A Lovász matrix for six Pauli strings on two qubits

Each site has a spin ½ with Pauli matrices X, Y, Z, and a string is a product of these. Enclose the lowest eigenvalue E₀ of
  (a) H = 2X₁ + X₂ + 3X₁X₂ − 2Z₁X₂ − 2X₁Z₂ − 4Y₁Z₂
  (b) H = −X₁ − 2X₂ − 2X₁X₂ + Z₁X₂ + 2X₁Z₂ − 2Y₁Z₂

Bounds are rounded outwards (lower ones down, upper ones up). Percentages come from the rounded numbers as printed.

(a) These terms anticommute:
  X₁ with Z₁X₂, Y₁Z₂
  X₂ with X₁Z₂, Y₁Z₂
  X₁X₂ with Z₁X₂, X₁Z₂
  X₁Z₂ with Y₁Z₂
On any set of mutually anticommuting strings P, Σ⟨P⟩² ≤ 1, because the operator Σ⟨P⟩P has the mean Σ⟨P⟩² and squares to that same number. These inequalities can be added with weights. The weighted sets
  6 × {X₁X₂, Z₁X₂}
  1 × {X₁X₂, X₁Z₂}
  5 × {X₁, Y₁Z₂}
  5 × {X₂, X₁Z₂, Y₁Z₂}
add up to 5⟨X₁⟩² + 5⟨X₂⟩² + 7⟨X₁X₂⟩² + 6⟨Z₁X₂⟩² + 6⟨X₁Z₂⟩² + 10⟨Y₁Z₂⟩² ≤ 17. By Cauchy–Schwarz, with each squared coupling divided by its coefficient in that sum,
  ⟨H⟩² ≤ 17·(4/5 + 1/5 + 9/7 + 4/6 + 4/6 + 16/10) = 9316/105,
so E₀ ≥ −9.4194.

The strings Z₁X₂, X₁, Y₁Z₂, X₁Z₂, X₁X₂ form an odd cycle in which only neighbours anticommute, so such sets need not be optimal. Write H = Σ hₖPₖ, in the order of H's terms. For a real symmetric N ⪰ 0, the operator Σ NₖₗPₖPₗ is a sum of squares, and the entries of anticommuting pairs drop out of it. With Nₖₗ = −3hₖhₗ for commuting pairs, take N =
  [24, −6, −18, 2, 12, −12]
  [−6, 10, −9, 6, −7, −9]
  [−18, −9, 40, −20, 3, 36]
  [2, 6, −20, 20, −12, −24]
  [12, −7, 3, −12, 15, 9]
  [−12, −9, 36, −24, 9, 36]
It is positive semidefinite, since
  xᵀNx = (1/10)(−6x₁ + 10x₂ − 9x₃ + 6x₄ − 7x₅ − 9x₆)² + (1/410)(28x₁ − 73x₃ + 82x₄ − 39x₅ − 93x₆)² + (1/1271)(−151x₁ + 155x₃ − 84x₅ + 93x₆)² + (1/527)(17x₁ + 15x₅)² + (7/17)x₅².
All cross terms cancel in 3H² + Σ NₖₗPₖPₗ = 3·38 + 145. So H² ≤ 259/3 and E₀ ≥ −9.2916.

For an upper bound, take the state (unnormalized, with Z = 1 on ↑):
  (3 − i)|↑↑⟩ + (2 − 3i)|↑↓⟩ + (1 + 3i)|↓↑⟩ − 4|↓↓⟩ on sites 1 and 2, with ⟨X₁⟩ = −16/49, ⟨X₂⟩ = 10/49, ⟨X₁X₂⟩ = −38/49, ⟨X₁Z₂⟩ = 16/49, ⟨Y₁Z₂⟩ = 44/49, ⟨Z₁X₂⟩ = 26/49
This gives ⟨H⟩ = 2·(−16/49) + 10/49 + 3·(−38/49) − 2·(26/49) − 2·(16/49) − 4·(44/49) = −396/49 ≤ −8.0816.

Hence −9.2916 ≤ E₀ ≤ −8.0816, a gap of 15% of the trial energy's depth below the spectrum's mean (at 0). Numerically (uncertified) E₀ ≈ −8.1220, so the lower bound has 97% of the slack.

(b) The weighted sets
  1 × {X₁, Z₁X₂}
  4 × {X₁X₂, Z₁X₂}
  2 × {X₁X₂, X₁Z₂}
  2 × {X₁, Y₁Z₂}
  8 × {X₂, X₁Z₂, Y₁Z₂}
add up to 3⟨X₁⟩² + 8⟨X₂⟩² + 6⟨X₁X₂⟩² + 5⟨Z₁X₂⟩² + 10⟨X₁Z₂⟩² + 10⟨Y₁Z₂⟩² ≤ 17. By Cauchy–Schwarz,
  ⟨H⟩² ≤ 17·(1/3 + 4/8 + 4/6 + 1/5 + 4/10 + 4/10) = 85/2,
so E₀ ≥ −√170/2 ≥ −6.5193.

With Nₖₗ = −4hₖhₗ for commuting pairs, take N =
  [17, −8, −8, −3, 8, 1]
  [−8, 20, −16, 8, −9, 12]
  [−8, −16, 28, −7, 3, −16]
  [−3, 8, −7, 9, −8, 8]
  [8, −9, 3, −8, 9, −6]
  [1, 12, −16, 8, −6, 12]
It is positive semidefinite, since
  xᵀNx = (1/9)(−3x₁ + 8x₂ − 7x₃ + 9x₄ − 8x₅ + 8x₆)² + (1/153)(48x₁ − 17x₂ − 29x₃ + 17x₅ + 10x₆)² + (1/11)(11x₂ − 13x₃ + 6x₆)² + (1/272)(16x₁ − 21x₃ + 9x₆)² + (1/2288)(13x₃ − 17x₆)² + (7/13)x₆².
All cross terms cancel in 4H² + Σ NₖₗPₖPₗ = 4·18 + 95. So H² ≤ 167/4 and E₀ ≥ −√167/2 ≥ −6.4615.

For an upper bound, take the state:
  (2 − i)|↑↑⟩ + (4 + 2i)|↑↓⟩ + (4 + i)|↓↑⟩ + 5|↓↓⟩ on sites 1 and 2, with ⟨X₁⟩ = 54/67, ⟨X₂⟩ = 52/67, ⟨X₁X₂⟩ = 56/67, ⟨X₁Z₂⟩ = −26/67, ⟨Y₁Z₂⟩ = 32/67, ⟨Z₁X₂⟩ = −28/67
This gives ⟨H⟩ = −54/67 − 2·(52/67) − 2·(56/67) − 28/67 + 2·(−26/67) − 2·(32/67) = −414/67 ≤ −6.1791.

Hence −6.4615 ≤ E₀ ≤ −6.1791, a gap of 4.6% of the trial energy's depth below the spectrum's mean (at 0). Numerically E₀ ≈ −6.2097, so the lower bound has 89% of the slack.